Rydberg blockade on a 22-site patch of the honeycomb lattice, at detuning Δ = 0.5

22 atoms sit on a triangular grid of spacing 1 (dots are empty):
 1   2   .   3   4   .
   .   5   6   .   7   8
 .   9   .  10  11   .
   .  12  13   .  14   .
15  16   .  17  18   .
   .  19  20   .  21  22
A radius of 2.3 blockades 81 pairs. No such pair may be doubly excited. In units of half the Rabi frequency, H = −Σ σˣᵢ − Δk on the allowed configurations, where k counts excited atoms and Δ = 0.5. Bound the lowest energy E₀.

Bounds, including those on Hψ/ψ, ⟨k⟩ and the cliques' levels, are rounded outwards (lower ones down, upper ones up). Widths come from the printed bounds.

Keeping the blockade only inside the cliques {1,2,5,9}, {3,4,6,7,10,11}, {8}, {12,13,16,17,19,20}, {14,18,21,22}, {15} enlarges the space, which can only lower the energy. Each clique is then a superatom whose drive grows as √size, with lowest level −(0.5 + √(0.25 + 4×6))/2 > −2.713, −(0.5 + √(0.25 + 4×4))/2 > −2.266 and −(0.5 + √(0.25 + 4×1))/2 > −1.281, so E₀ ≥ −2×2.713 − 2×2.266 − 2×1.281 = −12.52.

Off-diagonal elements are ≤ 0, so E₀ ≥ min Hψ/ψ for any ψ > 0 (Barta). The N(k) configurations with k excitations leave at most F(k) atoms free to be excited. Take ψ = 0.59ᵏ. Then Hψ/ψ (last column) is lowest for an excited set that leaves the most free:
k | N | such a set | its free atoms | F | −k/0.59 − 0.5k − 0.59F ≥
0 | 1 | {} | {1…22} | 22 | −12.98
1 | 22 | {1} | {3,4,6,7,8,10…22} | 18 | −12.82
2 | 150 | {1,15} | {3,4,6,7,8,10,11,13,14,17,18,20,21,22} | 14 | −12.65
3 | 396 | {1,3,8} | {12,13,15…22} | 10 | −12.49
4 | 391 | {1,3,8,22} | {12,13,15,16,17,19,20} | 7 | −12.91
5 | 106 | {1,3,8,15,22} | {13,17,20} | 3 | −12.75
6 | 8 | {1,3,8,13,15,21} | {} | 0 | −13.17
So this ψ gives E₀ ≥ −13.17. From above, ψ = 0.5ᵏ weights the rows by N×0.25ᵏ ≈ 1, 5.50, 9.38, 6.19, 1.53, 0.104, 0.00195. The unrounded weights give ⟨k⟩ ≥ 2.0869, so E₀ ≤ −(0.5 + 2/0.5)⟨k⟩ ≤ −9.39.

Now let ψ be any function of k. Barta gives E₀ ≥ −12.71 if every ratio r(k) = ψ(k+1)/ψ(k) has F(k)r(k) ≤ 12.71 − 0.5k − k/r(k−1). Rounding each down:
  r(0) = 12.71/22 → 0.57772
  r(1) = (12.71 − 0.5 − 1/0.57772)/18 → 0.58216
  r(2) = (12.71 − 1 − 2/0.58216)/14 → 0.59103
  r(3) = (12.71 − 1.5 − 3/0.59103)/10 → 0.61341
  r(4) = (12.71 − 2 − 4/0.61341)/7 → 0.59843
  r(5) = (12.71 − 2.5 − 5/0.59843)/3 → 0.61826
and finally 12.71 − 3 − 6/0.61826 ≈ 0.0053 ≥ 0. This is a tridiagonal eigenproblem with squared off-diagonals (k+1)F(k) = 22, 36, 42, 40, 35, 18. Rayleigh's upper bound replaces F(k) by its mean (k+1)N(k+1)/N(k), giving 22, 2²×150/22 ≈ 27.3, 3²×396/150 ≈ 23.8, 4²×391/396 ≈ 15.8, 5²×106/391 ≈ 6.78, 6²×8/106 ≈ 2.72.

Or each excited atom brings its own factor:
atoms | neighbours | factor | true occupation ≈
1, 22 | 1: {2,5,9} | 0.69 | 0.37
8, 15 | 8: {4,7,11,14} | 0.95 | 0.35
2, 21 | 2: {1,3,5,6,9} | 0.61 | 0.10
4, 19 | 4: {3,6,7,8,10,11} | 0.43 | 0.07
3, 20 | 3: {2,4,5,6,7,10,11} | 0.62 | 0.15
7, 16 | 7: {3,4,6,8,10,11,14} | 0.34 | 0.06
5, 18 | 5: {1,2,3,6,9,10,12,13} | 0.51 | 0.04
9, 14 | 9: {1,2,5,6,10,12,13,15,16} | 0.43 | 0.02
6, 17 | 6: {2,3,4,5,7,9…13} | 0.52 | 0.08
11, 12 | 11: {3,4,6,7,8,10,13,14,17,18} | 0.31 | 0.03
10, 13 | 10: {3…7,9,11,12,13,14,17,18} | 0.49 | 0.06
Of the 1074 configurations, none is worse than the first of these three:
  {1,6,8,15,17,22} excited, none free: −3 − 2/0.69 − 2/0.52 − 2/0.95 ≥ −11.850
  {1,3,8,13,15,21} excited, none free: −3 − 1/0.69 − 1/0.62 − 2/0.95 − 1/0.49 − 1/0.61 ≥ −11.848
  {1,6,8,16,18} excited, none free: −2.5 − 1/0.69 − 1/0.52 − 1/0.95 − 1/0.34 − 1/0.51 ≥ −11.827
So E₀ ≥ −11.850, against −13.17 with one factor.

Barta's and Rayleigh's bounds, each optimized separately, with parameters counted after symmetry and widths relative to the 6.939 that driving provably gains below −3:
  ψ(k), from the two tridiagonal eigenvalues (6 parameters): [−12.7098, −9.4498], 47%
  a factor per excited atom (11 parameters): [−11.8086, −9.8747], 28%
  × a function of k (16 parameters, 0.1 s): [−10.9497, −9.8915], 15%
  × a factor per free atom (26 parameters, 0.2 s): [−10.1744, −9.9345], 3.5%
  × pair factors at distance 2 in the blockade graph (70 parameters, 1 s): [−10.0690, −9.9357], 1.9%
  eigenvector (all 1074 configurations): [−9.9391, −9.9390]

Eigenvectors also give E₀ ≥ −9.3112 at Δ = 0.25 and −10.644 at 0.75. By concavity in Δ, the ground state's ⟨k⟩ lies between 4(9.939 − 9.3112) = 2.5112 and 4(10.644 − 9.939) = 2.82.